Ten s and d bosons between the U(5), O(6) and SU(3) limits: the lowest L = 4 level

In the interacting boson model of a nucleus, ten bosons occupy one s and five d states. With n_d the number of d bosons, d̃_m = (−1)^m d_(−m) and T_k = [d† × d̃] coupled to rank k,
H = 20 n_d − Q·Q, Q = d†s + s†d̃ − 0.4 (√7/2) T₂,
in units of the quadrupole strength. Bound E, the lowest energy with angular momentum L = 4.

After allowing for any numerical error, bounds are rounded outwards (lower ones down, upper ones up), and gaps come from the printed numbers. In the pair matrices, diagonal elements are rounded down, and the others away from zero.

Q = 0.6 Q′ + 0.4 Q″ mixes generators of O(6) and SU(3), so Q·Q = 0.6 Q′·Q′ + 0.4 Q″·Q″ − 0.42 T₂·T₂. In the labels σ of O(6) and τ of O(5), Q′·Q′ = σ(σ + 4) − τ(τ + 3), while Q″·Q″ = C/2 − 3L(L + 1)/8 with the SU(3) Casimir C = λ² + μ² + λμ + 3λ + 3μ, and T₂·T₂ = [4n_d(n_d + 5) − 4τ(τ + 3) + L(L + 1)]/14. So at L = 4, H = f − 0.6 σ(σ + 4) − 0.2 C, with f = 20.6 n_d + 0.12 n_d² + 0.48 τ(τ + 3) + 3.6, and E is at least the sum of the parts' minima. This L allows τ = 2, 3, 4, 5, 6, … with n_d = τ, τ + 2, …, and f is least at n_d = 2, τ = 2. With σ ≤ 10 and C ≤ 20·23 (at λ = 20, μ = 0), E ≥ 50.08 − 84 − 92 ≥ −125.92. The first two parts both conserve τ, and together are tridiagonal in n_d, since σ(σ + 4) = 10·14 − P†P with P = d̃·d̃ − s². At τ = 2 the diagonal is (−0.32, 37.52, 85.92, 144.88, 214.4) and the off-diagonal −0.6·(√1008, √1320, √936, √240), with no eigenvalue below −9.08. Next, τ = 3 has none below 9.18, τ = 4 none below 29.91 and τ = 5 none below 52.96, nor do the remaining τ. So E ≥ −9.08 − 92 ≥ −101.08.

H is also a sum over 45 pairs, once one-body terms are shared among 9 partners. On the pair states (s², d²) of spin 0, (sd, d²) of spin 2 and d² of spin 4, the pair Hamiltonian, rounded so that its lowest eigenvalues can only fall, is [−1.1112, −4.4722; −4.4722, 3.6], [−0.4756, 1.4967; 1.4967, 4.28] and 4, with lowest eigenvalues ≥ −3.8103, −0.9075 and 4. So E ≥ 45·(−3.8103) ≥ −171.47. Fixing ⟨L·L⟩ = 20 gives −101.69. That optimum is no state, since its unrounded moments give ⟨|d†s − s†d̃|²⟩ ≈ −61 and ⟨T₃·T₃⟩ ≈ −6.0.

Squares of one-body operators can't be negative, so they can be subtracted from H first, as can any multiple of L·L − 20, which vanishes in this sector. The best choice, rounded, is O₁†·O₁ + 0.633 (L·L − 20), with O₁ = −0.43 d†s + 0.76 s†d̃ + 0.11 (√7/2) T₂. The pair matrices become [−1.0353, −3.0107; −3.0107, 10.4579], [−1.548, 1.4288; 1.4288, 7.3913] and −1.7719, with lowest eigenvalues ≥ −1.7763, −1.7709 and −1.7719. So E ≥ 45·(−1.7763) ≥ −79.94. Unrounded, the bound is −79.84. Reoptimized, it falls to −87.85 without the squares of rank 2, while any other one kind can be left out to these digits.

The lowest L = 4 states of the three symmetry limits, and diagonalization (159 states), give upper bounds. The relaxations' moments are uncertified.
source | bound on E | ⟨n_d⟩ | ⟨n_d²⟩ | ⟨Q·Q⟩
U(5) vibrator | ≤ −34.71 | 2.00 | 4.00 | 74.72
O(6) γ-soft rotor | ≤ −42.35 | 4.55 | 23.09 | 133.27
SU(3) rotor | ≤ −17.30 | 6.49 | 44.41 | 147.13
diagonalization | ≤ −67.72 | 3.37 | 13.17 | 135.20
with squares (30 ms) | ≥ −79.84 | 2.66 | 12.76 | 133.13
pairs and L·L (20 ms) | ≥ −101.69 | 2.25 | 22.50 | 146.68
So −79.84 ≤ E ≤ −67.72, with the lower bound from the unrounded squares, which aren't printed. Relative to the quadrupole energy 135.20, the gaps are 43% for the separate Casimirs, 25% for the tridiagonal bound, 25% for pairs with ⟨L·L⟩ fixed and 9.0% with squares. Those last two fix only the mean of L·L, and mixing 1/21 of the true L = 20 level into the L = 0 one meets that at the energy (1/21)·180.00 + (20/21)·(−88.71) ≈ −75.91, which no positivity condition could exclude.

Two lower bounds and the upper bound, for even L up to 8:
L | tridiagonal | with squares | E ≤
0 | −132.77 | −92.14 | −88.71
2 | −119.16 | −88.61 | −80.95
4 | −101.08 | −79.84 | −67.72
6 | −78.86 | −65.89 | −49.79
8 | −52.73 | −46.85 | −27.66
E(2) − E(0) lies between 0.10 and 11.19, and the ratio [E(4) − E(0)]/[E(2) − E(0)] between 1.09 and 209.90.